Energy bounds for the spin-3/2 Heisenberg chain with nickel-mean bonds

An infinite chain has spins Sₙ of length 3/2 (ħ = 1). A bond of type A adds Sₙ·Sₙ₊₁ to H, and one of type B adds −2 Sₙ·Sₙ₊₁. The letters are those of the infinite word that A → ABBB, B → A generates. Bound the ground-state energy per site, e.

Bounds are rounded outwards (lower ones down, upper ones up). Gaps come from the printed bounds.

The word begins ABBBAAAABBBABBBABBBABBBA. The letter counts transform by [[1, 1], [3, 0]], with leading eigenvalue (1 + √13)/2, so A and B have frequencies (−1 + √13)/6 and (7 − √13)/6. Counting longer words in the substituted ones gives theirs likewise. Share each term equally among the windows of three spins that hold it. H is the sum of the windows' operators, so e is at least the mean of their lowest levels.

bonds | frequency | operator | lowest level
AA | (−5 + 2√13)/9 | 0.5 S₁·S₂ + 0.5 S₂·S₃ | −3
AB | (7 − √13)/18 | 0.5 S₁·S₂ − S₂·S₃ | −3.8031
BA | (7 − √13)/18 | −S₁·S₂ + 0.5 S₂·S₃ | −3.8031
BB | (7 − √13)/9 | −S₁·S₂ − S₂·S₃ | −4.5

So e ≥ −3.8687.

On four spins equal shares give −3.8429. Shares may depend on the word, if they still add up along the chain. These optimized and rounded ones do better:

bonds | frequency | operator | lowest level
AAA | (−10 + 4√13)/27 | 0.25 S₁·S₂ + 0.5 S₂·S₃ + 0.25 S₃·S₄ | −3
AAB | (−5 + 2√13)/27 | 0.25 S₁·S₂ + 0.6 S₂·S₃ − 1.3 S₃·S₄ | −5.3290
ABB | (7 − √13)/18 | 0.15 S₁·S₂ − 0.5 S₂·S₃ − 0.2 S₃·S₄ | −2.0151
BAA | (−5 + 2√13)/27 | −1.3 S₁·S₂ + 0.6 S₂·S₃ + 0.25 S₃·S₄ | −5.3290
BAB | (31 − 7√13)/54 | −1.3 S₁·S₂ + 0.7 S₂·S₃ − 1.3 S₃·S₄ | −7.9938
BBA | (7 − √13)/18 | −0.2 S₁·S₂ − 0.5 S₂·S₃ + 0.15 S₃·S₄ | −2.0151
BBB | (7 − √13)/18 | −0.2 S₁·S₂ − 1.6 S₂·S₃ − 0.2 S₃·S₄ | −4.5

So e ≥ −3.8257.

From above, cut the chain into blocks in symmetrized ground states, so that cut bonds average to zero. For example, open blocks have ground energies −3.750 for A, −4.500 for B, −9.181 for AAA, −10.222 for AAB, −11.980 for ABB, −12.059 for BAB and −13.500 for BBB. Optimized cuts give e ≤ −2.102 for blocks of up to 2 spins, −3.037 for 4, −3.223 for 6 and −3.413 for 8. With up to six, the main blocks are BBB (28% of the spins), BBBAA (21%) and ABBBA (19%). After 8 substitutions A and B become blocks of 1159 and 508 spins that tile the chain with the frequencies of A and B. On them, matrix-product states of bond dimension 16 have energies of at most −4318.756 and −1899.552, so the mean energy over the mean length gives e ≤ −3.731.

In the optimized lower bounds below, each window may pass to the next any operator on their common spins, which can beat the shares printed above. A gap is the distance to −3.731, as a fraction of |e| ≈ 3.731.

spins | words | equal shares | gap | optimized | gap | time
3 | 4 | −3.8687 | 3.7% | −3.8687 | 3.7% | 0.4 s
4 | 7 | −3.8429 | 3.0% | −3.825 | 2.5% | 1 s
5 | 9 | −3.807 | 2.0% | −3.776 | 1.2% | 5 s

Hence −3.776 ≤ e ≤ −3.731. The lower bound comes from the optimized windows of five spins in this table, by a separate certificate that is not printed.